The 5fσ level of NaLi¹³⁺ at R = 1.5 bohr

An electron in ℝ³ has H = −½Δ − 11/r_A − 3/r_B in atomic units, with A and B fixed 1.5 apart. In ξ = (r_A+r_B)/1.5 and η = (r_B−r_A)/1.5, 5fσ has axial angular momentum m = 0, one node in ξ and 3 nodes in η. We enclose the 5fσ eigenvalue E.

Bounds are rounded outwards (lower ones down, upper ones up). Gaps and percentages come from the printed numbers, unless stated otherwise.

At R = 0 the level is the 5f state of charge 14, at −98/25. 2sσ, 3pσ, 4dσ and 5fσ never cross, so at large R they end at −121/8 (n = 2 on A), −121/18 (n = 3 on A), −121/32 (n = 4 on A) and −121/50 (n = 5 on A), 5fσ with parabolic numbers n₁ = 1, n₂ = 3.

With E = −(8/9)p², 2r_Ar_B(H−E) splits into
X = −∂(ξ²−1)∂ + p²(ξ²−1) − 21ξ on ξ > 1 and Y = −∂(1−η²)∂ + p²(1−η²) − 12η on |η| < 1.
Let α be X's second eigenvalue, and β Y's fourth. Both grow with p, and they cancel at the p of 5fσ. So any p and λ with α ≥ λ ≥ −β prove E ≥ −(8/9)p², and the reverse inequalities prove the reverse.

For a lower bound take p = 2.32 and λ = −16, and put ν = 21/2p = 525/116 and x = 4.64(ξ−1). Expand in Laguerre functions, f = e^(−x/2) Σ cₖLₖ(x). X is the diagonal 9.28(k+1/2) − ν(ν−1) − 21, plus D†D with D = x d/dx + x/2 − 409/116. D†D is a sum of squares that link neighbouring k. Dropping the squares that reach k ≥ 4 can only lower X + 16. It leaves a diagonal tail ≥ 20.8 and this form, exact in the proof and rounded here:
−16.32c₀² − 7.038c₁² + 2.242c₂² + 11.52c₃² + (3.526c₀ + c₁)² + (2.526c₁ + 2c₂)² + (1.526c₂ + 3c₃)².
Gaussian elimination, here and below on the exact form, gives the pivots −3.89 (c₀), 3.54 (c₁), 1.36 (c₂), 5.17 (c₃). Each negative one counts an eigenvalue under λ, and with one negative pivot, α ≥ −16.

On series Σ (2l+1)uₗPₗ(η) of Legendre polynomials, Y − 16 has the form Σ [(2l+1)(l²+l−28)uₗ² + 12(l+1)(uₗ−uₗ₊₁)² + 5.3824(l+1)(l+2)(uₗ−uₗ₊₂)²/(2l+3)]. Dropping the squares that reach l ≥ 7 leaves a tail ≥ 28 and this symmetric 7×7 band matrix:
l | diagonal | to l+1 | to l+2 | pivot
0 | −12.41 | −12 | −3.588 | −12.4
1 | −35.54 | −24 | −6.459 | −23.9
2 | −37.18 | −36 | −9.227 | −18.5
3 | −9.580 | −48 | −11.96 | 42.2
4 | 59.91 | −60 | −14.68 | 38.9
5 | 166.0 | −72 | – | 39.2
6 | 268.7 | – | – | 17.8
With 3 negative pivots, β ≥ 16 and E ≥ −(8/9)(2.32)² ≥ −4.785.

For an upper bound keep every square, but set the coefficients with k ≥ 4 or l ≥ 7 to zero, which can only raise α and β. At p = 2.3, λ = −16.15 and ν = 105/23, X + 16.15 gives
−16.53c₀² − 7.326c₁² + 1.874c₂² + 11.07c₃² + (3.565c₀ + c₁)² + (2.565c₁ + 2c₂)² + (1.565c₂ + 3c₃)² + (0.5652c₃)²,
with pivots −3.82 (c₀), 3.59 (c₁), 0.984 (c₂), −2.02 (c₃), so α < −16.15. Y − 16.15 gives Σ [(2l+1)(l²+l−28.15)uₗ² + 12(l+1)(uₗ−uₗ₊₁)² + 5.29(l+1)(l+2)(uₗ−uₗ₊₂)²/(2l+3)]:
l | diagonal | to l+1 | to l+2 | pivot
0 | −12.62 | −12 | −3.527 | −12.6
1 | −36.10 | −24 | −6.348 | −24.7
2 | −38.15 | −36 | −9.069 | −19.9
3 | −10.95 | −48 | −11.76 | 38.0
4 | 58.15 | −60 | −14.43 | 31.8
5 | 181.2 | −72 | – | 21.3
6 | 370.2 | – | – | −143
With 4 negative pivots, β < 16.15 and E < −4.702.

Keeping N Laguerre and L Legendre terms, and tuning p, gives these bounds on E. The spreads are the distances between the two bounds on α, and on β, at the true p.
N | L | α spread | β spread | lower | upper | gap/(−E) | time
0 | 0 | – | – | −15.3 | none | – | 6 ms
3 | 5 | 0.5 | 2 | −5.17 | −4.43 | 16% | 7 ms
4 | 7 | 0.003 | 0.1 | −4.760 | −4.717 | 0.91% | 7 ms
4 | 9 | 0.003 | 0.0006 | −4.7226 | −4.7214 | 0.025% | 8 ms
5 | 11 | 8×10⁻⁶ | 6×10⁻⁷ | −4.7218839 | −4.7218814 | 5.3×10⁻⁵% | 7 ms
6 | 11 | 1×10⁻⁷ | 6×10⁻⁷ | −4.72188265 | −4.72188243 | 4.7×10⁻⁶% | 8 ms
The first row, with no squares, solves 6p + 10.5/p − 110.25/p² = 21. With long cuts but one whole group of squares omitted, the bound is −9.72 without 12(1−η) (106% too low), −6.24 without D†D (32% too low) and −5.56 without p²(1−η²) (18% too low).

Uncertified, the eigenfunctions of X and Y for 5fσ have ⟨ξ⟩ = 1.741, ⟨ξ²⟩ = 3.649, ⟨η⟩ = −0.283 and ⟨η²⟩ = 0.559. So ⟨1/r_A⟩ = (4/3)(1.741 − 0.283)/(3.649 − 0.559) = 0.629, ⟨1/r_B⟩ = (4/3)(1.741 + 0.283)/(3.649 − 0.559) = 0.873. Their unrounded values give ⟨−½Δ⟩ = 4.82 and, by the virial theorem, dE/dR = −0.063.

Changing the number of η nodes from 3, cuts that reach a gap of 0.01% before rounding give:
level | ξ, η nodes | p | N | L | E
2sσ | 1, 0 | 4.3 | 3 | 9 | [−16.808, −16.807]
3pσ | 1, 1 | 3.1 | 4 | 9 | [−8.5681, −8.5678]
4dσ | 1, 2 | 2.6 | 4 | 9 | [−6.1397, −6.1395]
5fσ | 1, 3 | 2.3 | 5 | 9 | [−4.7221, −4.7218]
6gσ | 1, 4 | 1.8 | 6 | 10 | [−3.0257, −3.0256]